Lehmann's bounds on three ¹A₁g levels of H₇⁵⁺ (centred hexagon, R = 2 bohr)

Two electrons move in the continuum around fixed nuclei: H(2), H(3), H(4), H(5), H(6) and H(7) go round a regular hexagon, at a distance R from H(1) at its centre, where R = 2. In atomic units Ĥ = h₁ + h₂ + 1/r₁₂, with h = −∇²/2 − 1/r_H(1) − 1/r_H(2) − 1/r_H(3) − 1/r_H(4) − 1/r_H(5) − 1/r_H(6) − 1/r_H(7). Energies omit the nuclear repulsion, 12·1/2 + 6·1/3.464 + 3·1/4 ≈ 8.482. The point group is D6h, with H(1) at (0, 0, 0) and H(2) at (2.00, 0, 0) and the others placed by symmetry. In the sector ¹A₁g (totally symmetric), the levels are E₀ ≤ E₁ ≤ …, with each multiplet counted once. Enclose the lowest few together.

Energy bounds are rounded outwards (lower ones and ρ down, upper ones up), and certified gaps are rounded up. Heights above E₀ and their percentages come from the printed bounds.

The states of h below −1.22 are counted by the eigenvalues above 1 of its Birman–Schwinger kernel. Expanding that in 1428 Sturmians, with a bound on the rest, shows that eigenvalue number 24 is at most 0.977, so there are only 23: 4×a₁g + 3×e₁u + 2×e₂g + 3×a₂u + b₁u + e₁g + b₂u + e₂u. Gaussian orbitals |i⟩ approximate those, and e₁g + a₁g + b₁u + e₁u + b₂u more allow for correlation. Bounds on their residuals prove h ≥ Σ eᵢ|i⟩⟨i| − 1.22(1 − P), where P projects on all 30. These are the main ones used below, with their radius about the centre of charge, their mean inverse distance from each kind of centre (which shows where they sit) and their e:

orbital | √⟨r²⟩ | ⟨1/r_H(1)⟩ | ⟨1/r_H(2)⟩ | e
1a₁g | 1.43 | 1.09 | 0.52 | −3.502
1e₁u | 2.01 | 0.59 | 0.54 | −2.905
2a₁g | 2.17 | 0.89 | 0.50 | −2.423
1e₂g | 2.31 | 0.49 | 0.53 | −2.368
3a₁g | 2.8 | 0.45 | 0.35 | −1.729
4a₁g | 3.9 | 0.46 | 0.31 | −1.407

Without repulsion a configuration has its bare energy, the sum of its e. A state with an electron outside P is only known to lie above −3.502 − 1.22 = −4.722, a ceiling on every bound from these orbitals. Bazley's projection restores part of the repulsion: by Cauchy–Schwarz, 1/r₁₂ is at least the operator that is (Q r₁₂ Q)⁻¹ on a set Q of configurations and 0 elsewhere, so that replacement lowers every level.

Alone in Q, a configuration is lifted by 1/⟨r₁₂⟩, which is less than its true ⟨1/r₁₂⟩, while the others stay at their bare energies. The lowest few are:

sector | configuration | bare | ⟨r₁₂⟩ | bare + 1/⟨r₁₂⟩ | ⟨1/r₁₂⟩
¹A₁g | (1a₁g)² | −3.502 − 3.502 = −7.004 | 1.837 | −6.46 | 0.714
¹A₁g | 1a₁g 2a₁g | −3.502 − 2.423 = −5.925 | 2.264 | −5.48 | 0.685
¹A₁g | (1e₁u)² | −2.905 − 2.905 = −5.810 | 2.527 | −5.41 | 0.585
¹A₁g | 1a₁g 3a₁g | −3.502 − 1.729 = −5.231 | 2.907 | −4.89 | 0.421
¹A₁g | 1a₁g 4a₁g | −3.502 − 1.407 = −4.909 | 3.848 | −4.65 | 0.364
¹A₁g | (2a₁g)² | −2.423 − 2.423 = −4.846 | 2.782 | −4.49 | 0.503
¹A₁g | (1e₂g)² | −2.368 − 2.368 = −4.736 | 2.976 | −4.40 | 0.494

That projection supplies a ρ ≤ Eₙ. Take the lowest n Ritz functions ψ of K correlated Gaussians, with upper bounds λ and residuals r = (Ĥ − λ)ψ. If their matrix of (Ĥ − x)(Ĥ − ρ) has k negative eigenvalues, then at least k levels lie between x and ρ, so Eₙ₋ₖ > x. That is Lehmann's bound. Even with half its kinetic energy, h is certified to stay above −4.3. So with T the electrons' kinetic energy and any s > 0, Ĥ + c ≥ (T + s)/2 for c = 8.6 + s/2. Dividing the product by Ĥ + c gives a weighted bound, in which (ρ + c)μ takes the place of ‖r‖² when x is near λ, for a certified μ ≥ 2⟨r|(T + s)⁻¹|r⟩. For comparison, "one by one" estimates the gap from applying that to single functions from the top down, each taking as its ρ the better of the result for the level above and Bazley's bound on it.

¹A₁g has 5·6/2 (a₁g⊗a₁g) + 4·5/2 (e₁u⊗e₁u) + 2·3/2 (e₂g⊗e₂g) + 3·4/2 (a₂u⊗a₂u) + 2·3/2 (b₁u⊗b₁u) + 2·3/2 (e₁g⊗e₁g) + 2·3/2 (b₂u⊗b₂u) + 1·2/2 (e₂u⊗e₂u) = 44 configurations. With Q made from the lowest orbitals:

orbitals | size of Q | E₀ ≥ | E₁ ≥ | E₂ ≥ | E₃ ≥
1 | 1 | −6.460 | −5.925 | −5.810 | −5.231
3 | 2 | −6.442 | −5.925 | −5.382 | −5.231
4 | 4 | −6.420 | −5.459 | −5.296 | −5.231
6 | 5 | −6.419 | −5.456 | −5.274 | −5.231
8 | 7 | −6.415 | −5.455 | −5.272 | −5.231
13 | 13 | −6.409 | −5.441 | −5.268 | −4.909
23 | 29 | −6.406 | −5.428 | −5.254 | −4.872
26 | 36 | −6.402 | −5.424 | −5.252 | −4.862
30 | 44 | −6.399 | −5.414 | −5.250 | −4.862

Take n = 3, ρ = −4.862, s = 2 and c = 9.6. In brackets is each Ritz value's gap to its weighted lower bound, with both rounded outwards:

K | λ₀ | λ₁ | λ₂ | seconds
3 | −6.263 (1.016) | −5.248 (1.612) | −5.077 (1.589) | 0.4
6 | −6.336 (0.221) | −5.326 (0.974) | −5.155 (0.790) | 1.0
12 | −6.367 (0.064) | −5.358 (0.360) | −5.187 (0.437) | 3.1
24 | −6.375 (0.017) | −5.371 (0.072) | −5.203 (0.155) | 6.9
48 | −6.3769 (0.0038) | −5.374 (0.014) | −5.208 (0.025) | 26
96 | −6.37733 (0.00053) | −5.3749 (0.0022) | −5.2087 (0.0039) | 100

At K = 96, the certified gaps compare with the estimates from the matrix's diagonal alone:

level | ‖r‖²/(ρ − λ) | unweighted gap | μ(ρ + c)/(ρ − λ) | weighted gap | one by one
E₀ | 0.0814/1.51533 ≈ 0.054 | 0.055 | 0.000168·4.738/1.51533 ≈ 0.00053 | 0.00053 | 0.00071
E₁ | 0.0764/0.5129 ≈ 0.15 | 0.16 | 0.000221·4.738/0.5129 ≈ 0.0020 | 0.0022 | 0.0060
E₂ | 0.0911/0.3467 ≈ 0.26 | 0.26 | 0.000283·4.738/0.3467 ≈ 0.0039 | 0.0039 | 0.0039

level | leading configurations (uncertified) | best enclosure | height above E₀
E₀ | (1a₁g)² 93% | [−6.37786, −6.37733] | —
E₁ | 1a₁g 2a₁g 45%, (1e₁u)² 43% | [−5.3771, −5.3749] | [1.00023, 1.00296] (±0.14%)
E₂ | (1e₁u)² 48%, 1a₁g 2a₁g 42% | [−5.2126, −5.2087] | [1.16473, 1.16916] (±0.19%)